Charge transfer with four strictly correlated electrons on 8 sites of a square lattice

A finite lattice model has four electrons, at most two per site. The sites are A (1,0), B (3,0), C (0,1), D (1,1), E (2,1), F (3,1), G (1,2), H (2,2):

    A   B
  C D E F
    G H

The gate-screened pair energy 100(1/r − 1/√(r² + 9)) is rounded to w = 68, 41, 22, 18, 11, 10, 9 at squared distances r² = 1, 2, 4, 5, 8, 9, 10. A pair on one site has w = 100. For 0 ≤ x ≤ 0.8 the mean occupations are ρ = A 0.8 − x, B 0.1 + x, C 1.3 − x, D 0.6, E 0.3, F x, G 0.6, H 0.3. A plan is a mixture of configurations (lists of occupied sites) with these means, and V(x) is the least mean repulsion of any plan.

The pair energies are
    A   B   C   D   E   F   G   H
A 100  22  41  68  41  18  22  18
B     100   9  18  41  68  11  18
C         100  68  22  10  41  18
D             100  68  22  68  41
E                 100  68  41  68
F                     100  18  41
G                         100  68
H                             100

Lower bounds. For a potential u on the sites, let c be the least of repulsion minus summed u over the 266 configurations. Averaging over a plan gives V(x) ≥ c + Σ u_i ρ_i(x), a line of slope u_B + u_F − u_A − u_C. Each u below is optimal at the stated x, and a configuration that attains c is in brackets.
1. At x = 0, u = (93, 0, 152, 174, 74, 9, 108, 54) has c = 286 − 505 = −219 (ACCG) and Σuρ = 479.6 − 236x, so V ≥ 260.6 − 236x.
2. At x = 0.8, u = (0, 14, 6, 54, 57, 49, 16, 19) has c = 146 − 74 = 72 (ACFH) and Σuρ = 74 + 57x, so V ≥ 146 + 57x.
3. Lines 1 and 2 cross at x ≈ 0.39, where u = (43, 0, 56, 120, 70, 12, 59, 16) has c = 208 − 228 = −20 (ACEG) and Σuρ = 240.4 − 87x, so V ≥ 220.4 − 87x.
4. Lines 1 and 3 cross at x ≈ 0.27, where u = (82, 0, 138, 156, 67, 9, 90, 47) has c = 236 − 405 = −169 (ACCH) and Σuρ = 426.8 − 211x, so V ≥ 257.8 − 211x.
5. Lines 2 and 3 cross at x ≈ 0.52, where u = (9, 0, 1, 65, 52, 28, 22, 16) has c = 150 − 60 = 90 (ACFG) and Σuρ = 81.1 + 18x, so V ≥ 171.1 + 18x.
6. Lines 1 and 4 cross at x ≈ 0.11, where u = (89, 0, 145, 163, 67, 9, 97, 47) has c = 286 − 476 = −190 (ACCG) and Σuρ = 449.9 − 225x, so V ≥ 259.9 − 225x.
7. Lines 3 and 4 cross at x ≈ 0.30, where u = (45, 0, 58, 122, 70, 12, 59, 16) has c = 208 − 232 = −24 (ACEG) and Σuρ = 245.8 − 91x, so V ≥ 221.8 − 91x.
8. Lines 3 and 5 cross at x ≈ 0.47, where u = (27, 0, 40, 104, 70, 28, 43, 16) has c = 150 − 138 = 12 (ACFG) and Σuρ = 187.6 − 39x, so V ≥ 199.6 − 39x.
9. Lines 2 and 5 cross at x ≈ 0.64, where u = (0, 2, 1, 54, 43, 30, 11, 7) has c = 150 − 42 = 108 (ACFG) and Σuρ = 55.5 + 31x, so V ≥ 163.5 + 31x.
10. Lines 1 and 6 cross at x ≈ 0.06, where u = (89, 0, 148, 166, 70, 9, 100, 50) has c = 286 − 485 = −199 (ACCG) and Σuρ = 459.2 − 228x, so V ≥ 260.2 − 228x.
11. Lines 3 and 8 cross at x ≈ 0.43, where u = (43, 0, 56, 120, 86, 28, 59, 32) has c = 208 − 244 = −36 (ACEG) and Σuρ = 250 − 71x, so V ≥ 214 − 71x.
12. Lines 5 and 9 cross at x ≈ 0.58, where u = (8, 1, 0, 62, 51, 29, 19, 15) has c = 150 − 56 = 94 (ACFG) and Σuρ = 74.9 + 22x, so V ≥ 168.9 + 22x.
13. Lines 2 and 9 cross at x ≈ 0.67, where u = (0, 9, 1, 54, 50, 37, 11, 14) has c = 146 − 52 = 94 (ACFH) and Σuρ = 60.4 + 45x, so V ≥ 154.4 + 45x.

Upper bounds. At both ends, and wherever the highest line changes, a plan attains it:
x = 0: 0.3 ACDH + 0.2 ACCG + 0.2 ACEG + 0.1 ACDG + 0.1 BCDD + 0.1 CCEG costs 0.3·254 + 0.2·286 + 0.2·208 + 0.1·308 + 0.1·281 + 0.1·267 = 260.6.
Lines 1 and 10, x = 0.4/8 = 0.05: 0.3 ACDH + 0.25 ACEG + 0.2 ACCG + 0.1 BCDG + 0.05 BCDD + 0.05 CCEG + 0.05 CDDF costs 0.3·254 + 0.25·208 + 0.2·286 + 0.1·215 + 0.05·281 + 0.05·267 + 0.05·290 = 248.8.
Lines 10 and 6, x = 0.3/3 = 0.1: 0.3 ACEG + 0.2 ACDH + 0.2 BCDG + 0.1 ACCG + 0.1 ACCH + 0.1 CDDF costs 0.3·208 + 0.2·254 + 0.2·215 + 0.1·286 + 0.1·236 + 0.1·290 = 237.4.
Lines 6 and 4, x = 2.1/14 = 0.15: 0.3 ACEG + 0.25 BCDG + 0.15 ACCH + 0.15 ACDH + 0.1 CDDF + 0.05 ACFG costs 0.3·208 + 0.25·215 + 0.15·236 + 0.15·254 + 0.1·290 + 0.05·150 = 226.15.
Lines 4 and 7, x = 36/120 = 0.3: 0.3 ACEG + 0.3 BCDH + 0.2 ACFG + 0.1 BCDG + 0.1 CDDF costs 0.3·208 + 0.3·172 + 0.2·150 + 0.1·215 + 0.1·290 = 194.5.
Lines 7 and 3, x = 1.4/4 = 0.35: 0.25 ACFG + 0.25 BCDH + 0.2 ACEG + 0.1 BCDE + 0.1 CDFG + 0.05 BCDG + 0.05 BDDH costs 0.25·150 + 0.25·172 + 0.2·208 + 0.1·226 + 0.1·227 + 0.05·215 + 0.05·236 = 189.95.
Lines 3 and 11, x = 6.4/16 = 0.4: 0.3 ACFG + 0.2 BCDH + 0.1 ACEG + 0.1 BCDE + 0.1 BCEG + 0.1 BDDH + 0.1 CDFG costs 0.3·150 + 0.2·172 + 0.1·208 + 0.1·226 + 0.1·165 + 0.1·236 + 0.1·227 = 185.6.
Lines 11 and 8, x = 14.4/32 = 0.45: 0.35 ACFG + 0.2 BCEG + 0.15 BDDH + 0.1 BCDE + 0.1 BCDH + 0.05 CDFG + 0.05 CDFH costs 0.35·150 + 0.2·165 + 0.15·236 + 0.1·226 + 0.1·172 + 0.05·227 + 0.05·200 = 182.05.
Lines 8 and 5, x = 28.5/57 = 0.5: 0.3 ACFG + 0.3 BCEG + 0.1 BCDH + 0.1 BDDF + 0.1 BDDH + 0.1 CDFH costs 0.3·150 + 0.3·165 + 0.1·172 + 0.1·248 + 0.1·236 + 0.1·200 = 180.1.
Lines 5 and 12, x = 2.2/4 = 0.55: 0.3 BCEG + 0.2 ACFG + 0.15 BCDH + 0.1 BDDF + 0.1 BDFG + 0.1 CDFH + 0.05 ADFH costs 0.3·165 + 0.2·150 + 0.15·172 + 0.1·248 + 0.1·205 + 0.1·200 + 0.05·208 = 181.
Lines 12 and 9, x = 5.4/9 = 0.6: 0.3 BCEG + 0.2 BDFG + 0.1 ACFG + 0.1 ACFH + 0.1 BCDH + 0.1 BDDF + 0.1 CDFH costs 0.3·165 + 0.2·205 + 0.1·150 + 0.1·146 + 0.1·172 + 0.1·248 + 0.1·200 = 182.1.
Lines 9 and 13, x = 9.1/14 = 0.65: 0.3 BCEG + 0.3 BDFG + 0.15 ACFH + 0.1 CDFH + 0.05 BCDF + 0.05 BCDH + 0.05 BDDF costs 0.3·165 + 0.3·205 + 0.15·146 + 0.1·200 + 0.05·195 + 0.05·172 + 0.05·248 = 183.65.
Lines 13 and 2, x = 8.4/12 = 0.7: 0.3 BCEG + 0.3 BDFG + 0.1 ACFH + 0.1 BCDF + 0.1 BDFH + 0.1 CDFH costs 0.3·165 + 0.3·205 + 0.1·146 + 0.1·195 + 0.1·208 + 0.1·200 = 185.9.
x = 0.8: 0.3 BDFH + 0.2 BCEG + 0.2 BDFG + 0.1 BCDF + 0.1 BCFG + 0.1 CEFG costs 0.3·208 + 0.2·165 + 0.2·205 + 0.1·195 + 0.1·157 + 0.1·200 = 191.6.
Mixing neighbouring plans attains it in between, so V is exact throughout. Its greatest sag below its end-to-end chord is 40.5, and relative to that the largest gap was 45% with 2 lines, 12% with 3 or 4, 4.3% with 5 to 7, 1.9% with 8, 1.3% with 9 or 10 and 0.80% with 11 or 12.

At a kink two potentials are optimal, so their difference stops a combination of counts n from fluctuating:
x | slope | in every optimal plan
0.05 | −236 → −228 | n(BF) − n(DG) = −1
0.1 | −228 → −225 | n(ABF) = 1
0.15 | −225 → −211 | n(BEFH) = 1
0.3 | −211 → −91 | 34n(EF) + 31n(B) − 3n(D) − 6n(A) − 49n(C) = −21, and also n(C) = 1
0.35 | −91 → −87 | n(ACD) = 2
0.4 | −87 → −71 | n(EFH) = 1
0.45 | −71 → −39 | n(BF) = 1
0.5 | −39 → 18 | 13n(CD) + 7n(G) + 6n(AE) = 26, and also n(CDG) = 2
0.55 | 18 → 22 | n(BF) − n(DG) = 0
0.6 | 22 → 31 | n(BCF) = 2
0.65 | 31 → 45 | n(BEFH) = 2
0.7 | 45 → 57 | 7n(F) + 2n(E) − 5n(AD) = 2, and also n(EF) = 1
For any bias b between −211 and −91, V(x) − bx is least at x = 0.3.